Bounds on the angular correlation of Fe²⁴⁺ in its 2³S state

Fe²⁴⁺ has H = −½∇₁² − ½∇₂² − 26/r₁ − 26/r₂ + 1/r₁₂, in atomic units, in the continuum, with a fixed nucleus. ψ is its lowest ³S state, 2³S. Enclose ⟨cos θ₁₂⟩ and ⟨r₁·r₂⟩, where θ₁₂ is the angle between the two position vectors, using Hylleraas trial functions φ: exponentials times polynomials in r₁, r₂ and r₁₂, integrated in interval arithmetic. Bounds are rounded outwards. Widths are taken from the printed bounds; other table entries, intermediate steps and diagnostics use unrounded values.

Temple's L and the floor β are rounded down. The table's values of τ and the margins after “within” are rounded up.

Dropping the repulsion lowers every level, so the second ³S level of Fe²⁴⁺ is above the bare 1s3s energy, β = −338(1 + 1/9) = −3380/9 ≈ −375.56. The 286-term function has the energy U = −417.6614565279 and variance 6.43×10⁻⁶, so Temple gives L = U − 6.43×10⁻⁶/42.11 ≈ −417.661456681.

φ = exp(−25r₁ − 7r₂) − (1 ↔ 2) has E ≈ −414.2443, so by Eckart its angle to the 2³S state has tan θ ≤ τ = √((E − L)/(β − E)) = √(3.4171/38.689) ≈ 0.2972. Expanding ⟨ψ|A|φ⟩ about either state shows that their means differ by at most τ(Δ + Δ_ψ), with Δ and Δ_ψ the standard deviations of A in φ and ψ. The gap limits Δ_ψ: Aψ holds the excitation energy ½⟨|∇A|²⟩, so Δ_ψ² ≤ ⟨|∇A|²⟩/(2(β − U)).

For A = cos θ₁₂, φ's direct term is 0 and its exchange term 0, over a norm of 1 − 0.3194, so the mean is a ≈ 0, with Δ = 0.5774. As |A| ≤ 1, Δ_ψ ≤ 1, and ⟨A⟩ is within 0.2972×(0.5774 + 1) ≈ 0.469 of a.

For A = r₁·r₂, φ's direct term is 0 and its exchange term 0, over a norm of 1 − 0.3194, so the mean is a ≈ 0, with Δ = 0.01107. Here |∇A|² = r₁² + r₂², whose mean the largest function bounds in the same way by 0.06927. So Δ_ψ² ≤ 0.06927/84.21, and ⟨A⟩ is within 0.2972×(0.01107 + 0.02868) ≈ 0.0119 of a.

Each row takes the same L, and all terms up to a total degree, with the exponents (26, 12.5) from degree 1 and (28.5, 15.5) from degree 6. The coefficients minimize E, but at degree 1 they are then rounded to two digits:
degree | terms | seconds | E − L | τ | ⟨cos θ₁₂⟩ in φ | in ψ | ⟨r₁·r₂⟩ in φ | in ψ
0 | 1 | 0.61 (mostly shared set-up) | 3.42 | 0.298 | 0 | [−0.469, 0.469] | 0 | [−0.0119, 0.0119]
1 | 4 | 0.16 | 0.00459 | 0.0105 | −0.001995 | [−0.0185, 0.0145] | −2.951×10⁻⁵ | [−0.000429, 0.000370]
2 | 10 | 0.19 | 2.12×10⁻⁵ | 0.000709 | −0.001788 | [−0.00291, −0.00067] | −2.922×10⁻⁵ | [−0.0000563, −0.0000021]
3 | 20 | 0.24 | 4.01×10⁻⁶ | 0.000309 | −0.001787 | [−0.00228, −0.00129] | −2.850×10⁻⁵ | [−0.0000403, −0.0000167]
4 | 35 | 0.42 | 1.19×10⁻⁶ | 0.000169 | −0.0017861 | [−0.00206, −0.00152] | −2.8563×10⁻⁵ | [−0.0000350, −0.0000221]
6 | 84 | 2.3 | 1.93×10⁻⁷ | 6.77×10⁻⁵ | −0.0017858 | [−0.00190, −0.00167] | −2.8562×10⁻⁵ | [−0.0000312, −0.0000259]
8 | 165 | 6.1 | 1.55×10⁻⁷ | 6.07×10⁻⁵ | −0.0017858 | [−0.00189, −0.00169] | −2.8562×10⁻⁵ | [−0.0000309, −0.0000262]
10 | 286 | 19 | 1.53×10⁻⁷ | 6.03×10⁻⁵ | −0.0017858 | [−0.00189, −0.00169] | −2.8562×10⁻⁵ | [−0.0000309, −0.0000262]

The last intervals are 11% and 16% of their middles wide. From degree 6 on, most of E − L is Temple's own gap U − L, so that only a better L would help much. The largest function's spreads are 0.577 and 0.00946, against the bounds on Δ_ψ of 1.00 and 0.0287. ⟨cos θ₁₂⟩ is negative, as degree 2 is the first to prove. ⟨r₁·r₂⟩ is negative, as degree 2 is the first to prove. So the electrons favour opposite sides of the nucleus, which no function of r₁ and r₂ alone can show.